A wire network of eight cells at flux 1/6 per square

1 2 3 ·
4 2 3 ·
5 6 7 8

Equal digits mark the unit squares of one cell, and thin wires follow the cells' outlines. With f = 1/6 flux quanta per square, bound the lowest eigenvalue λ of (−i d/ds − a)², where a is the vector potential along a wire and junctions are Kirchhoff. In a superconductor, λ sets the Little–Parks shift of Tc.

Bounds are rounded outwards (lower ones down, upper ones up). Percentages come from the printed bounds.

From the picture's lower left corner, the junctions are at A(1, 3), B(2, 3), C(0, 2), D(1, 2), E(0, 1), F(1, 1), G(2, 1), H(3, 1), I(1, 0), J(2, 0), K(3, 0). A ring of length P whose flux is δ from an integer costs at least (2πδ/P)². Share out each wire's kinetic energy among rings:

cells enclosed | wires | P | flux | level | share | share×level ≥
1 | AC AD CD | 4 | 1/6 | π²/144 | 3/10 | 0.0205
3 | BG BH GH | 6 | 1/3 | π²/81 | 3/10 | 0.0365
4 | CD CE DF EF | 4 | 1/6 | π²/144 | 1/10 | 0.0068
5 | EF EI FI | 4 | 1/6 | π²/144 | 1/5 | 0.0137
8 | HK HK′ | 4 | 1/6 | π²/144 | 1/2 | 0.0342
1, 2 | AB AC BG CD DF FG | 8 | 1/2 | π²/64 | 1/5 | 0.0308
1, 4 | AC AD CE DF EF | 6 | 1/3 | π²/81 | 1/10 | 0.0121
2, 3 | AB AD BH DF FG GH | 8 | 2/3 | π²/144 | 1/5 | 0.0137
2, 4 | AB AD BG CD CE EF FG | 8 | 1/2 | π²/64 | 1/10 | 0.0154
2, 6 | AB AD BG DF FI GJ IJ | 8 | 1/2 | π²/64 | 1/10 | 0.0154
3, 7 | BG BH GJ HK JK | 8 | 1/2 | π²/64 | 1/5 | 0.0308
4, 5 | CD CE DF EI FI | 6 | 1/3 | π²/81 | 1/5 | 0.0243
5, 6 | EF EI FG GJ IJ | 6 | 1/3 | π²/81 | 1/5 | 0.0243
7, 8 | GH GJ HK′ JK | 6 | 1/3 | π²/81 | 1/5 | 0.0243
1, 4, 5 | AC AD CE DF EI FI | 8 | 1/2 | π²/64 | 1/10 | 0.0154
2, 4, 6 | AB AD BG CD CE EF FI GJ IJ | 10 | 2/3 | π²/225 | 1/10 | 0.0043
5, 6, 7 | EF EI FG GH HK IJ JK | 8 | 1/2 | π²/64 | 1/10 | 0.0154
6, 7, 8 | FG FI GH HK′ IJ JK | 8 | 1/2 | π²/64 | 1/5 | 0.0308
1, 2, 3, 4, 5, 6, 7 | AB AC BH CE EI HK IJ JK | 12 | 3/2 | π²/144 | 1/5 | 0.0137
1, 2, 3, 4, 6, 7, 8 | AB AC BH CE EF FI HK′ IJ JK | 14 | 3/2 | π²/196 | 1/10 | 0.0050

No wire's shares may exceed 1 in all, and each wire collects share×level from every ring through it. The phase θ is for later.

wire | cells beside it | ℓ | θ = 2πf∫x dy | share used | cost per probability
AB | 2 | 1 | 0 | 1 | 0.0308 + 0.0137 + 0.0154 + 0.0154 + 0.0043 + 0.0137 + 0.0050 = 0.0983
AC | 1 | 2 | 0 | 1 | 0.0205 + 0.0308 + 0.0121 + 0.0154 + 0.0137 + 0.0050 = 0.0975
AD | 1, 2 | 1 | −π/3 | 1 | 0.0205 + 0.0121 + 0.0137 + 0.0154 + 0.0154 + 0.0154 + 0.0043 = 0.0968
BG | 2, 3 | 2 | −4π/3 | 1 | 0.0365 + 0.0308 + 0.0154 + 0.0154 + 0.0308 + 0.0043 = 0.1332
BH | 3 | 3 | −2π | 1 | 0.0365 + 0.0137 + 0.0308 + 0.0137 + 0.0050 = 0.0997
CD | 1, 4 | 1 | 0 | 1 | 0.0205 + 0.0068 + 0.0308 + 0.0154 + 0.0243 + 0.0043 = 0.1021
CE | 4 | 1 | 0 | 1 | 0.0068 + 0.0121 + 0.0154 + 0.0243 + 0.0154 + 0.0043 + 0.0137 + 0.0050 = 0.0970
DF | 2, 4 | 1 | −π/3 | 1 | 0.0068 + 0.0308 + 0.0121 + 0.0137 + 0.0154 + 0.0243 + 0.0154 = 0.1185
EF | 4, 5 | 1 | 0 | 1 | 0.0068 + 0.0137 + 0.0121 + 0.0154 + 0.0243 + 0.0043 + 0.0154 + 0.0050 = 0.0970
EI | 5 | 2 | 0 | 1 | 0.0137 + 0.0243 + 0.0243 + 0.0154 + 0.0154 + 0.0137 = 0.1068
FG | 2, 6 | 1 | 0 | 1 | 0.0308 + 0.0137 + 0.0154 + 0.0243 + 0.0154 + 0.0308 = 0.1304
FI | 5, 6 | 1 | −π/3 | 1 | 0.0137 + 0.0154 + 0.0243 + 0.0154 + 0.0043 + 0.0308 + 0.0050 = 0.1089
GH | 3, 7 | 1 | 0 | 1 | 0.0365 + 0.0137 + 0.0243 + 0.0154 + 0.0308 = 0.1207
GJ | 6, 7 | 1 | −2π/3 | 4/5 | 0.0154 + 0.0308 + 0.0243 + 0.0243 + 0.0043 = 0.0991
HK | 7, 8 | 1 | −π | 1 | 0.0342 + 0.0308 + 0.0154 + 0.0137 = 0.0941
HK′ | 8 | 3 | −4π/3 | 1 | 0.0342 + 0.0243 + 0.0308 + 0.0050 = 0.0943
IJ | 6 | 1 | 0 | 1 | 0.0154 + 0.0243 + 0.0043 + 0.0154 + 0.0308 + 0.0137 + 0.0050 = 0.1089
JK | 7 | 1 | 0 | 1 | 0.0308 + 0.0243 + 0.0154 + 0.0308 + 0.0137 + 0.0050 = 0.1200

The cheapest wire bounds the whole, so λ ≥ 0.0941, set by HK. From above, London's trial state has constant modulus. If its phase winds (0, 1, 0, 0, 0, 0, 0, 0) times around the cells, its loop currents 2πj obey Kirchhoff's equations, with lengths as resistances and winding − flux as the source:

4j₁ − j₂ − j₄ = −1/6
−j₁ + 6j₂ − 2j₃ − j₄ − j₆ = 1 − 1/3
−2j₂ + 6j₃ − j₇ = −1/3
−j₁ − j₂ + 4j₄ − j₅ = −1/6
−j₄ + 4j₅ − j₆ = −1/6
−j₂ − j₅ + 4j₆ − j₇ = −1/6
−j₃ − j₆ + 4j₇ − j₈ = −1/6
−j₇ + 4j₈ = −1/6

Thus j ≈ (−0.0366, 0.0708, −0.0460, −0.0506, −0.0700, −0.0626, −0.0845, −0.0628), and Σj×(right side) ≈ 0.1237. Times 4π², over the total length 25, this gives λ ≤ 0.1954. The windings (0, 0, 1, 0, 0, 0, 0, 0) give the next-lowest value, 0.2545.

Solving on each wire gives an exact count. The levels below k² number Σ⌊kℓ/π⌋ plus the negative pivots of the Hermitian matrix with diagonal Σ cot kℓ and off-diagonals −Σexp(iθ)/sin kℓ.

Here every kℓ is below π, so only the pivots count.

k | pivots, A to K | count
0.4179 | 5.41, 2.36, 4.91, 3.24, 3.46, 4.58, 5.98, 3.67, 2.83, 3.05, 0.0032 | 0
0.418 | 5.41, 2.36, 4.91, 3.24, 3.46, 4.57, 5.98, 3.67, 2.83, 3.04, −0.00058 | 1

The count gives 0.174640 ≤ λ ≤ 0.174724. The rings reach 54% of that upper bound, and London's exceeds it by 12%.

The three methods at this and other fields:

flux f | rings' bound, best shares | λ | London's bound | windings
1/20 | 0.0159 | 0.0307 to 0.0308 | 0.0313 | (0, 0, 0, 0, 0, 0, 0, 0)
1/10 | 0.0505 | 0.110 to 0.111 | 0.126 | (0, 0, 0, 0, 0, 0, 0, 0)
1/6 | 0.0996 | 0.174640 to 0.174724 | 0.196 | (0, 1, 0, 0, 0, 0, 0, 0)
1/5 | 0.0984 | 0.225 to 0.226 | 0.243 | (0, 1, 0, 0, 0, 0, 0, 0)
3/10 | 0.114 | 0.274 to 0.275 | 0.397 | (0, 1, 1, 0, 0, 0, 0, 0)
2/5 | 0.0779 | 0.266 to 0.267 | 0.468 | (0, 1, 1, 0, 1, 0, 1, 0)
1/2 | 0.126 | 0.239 to 0.240 | 0.425 | (0, 1, 1, 1, 0, 1, 0, 1)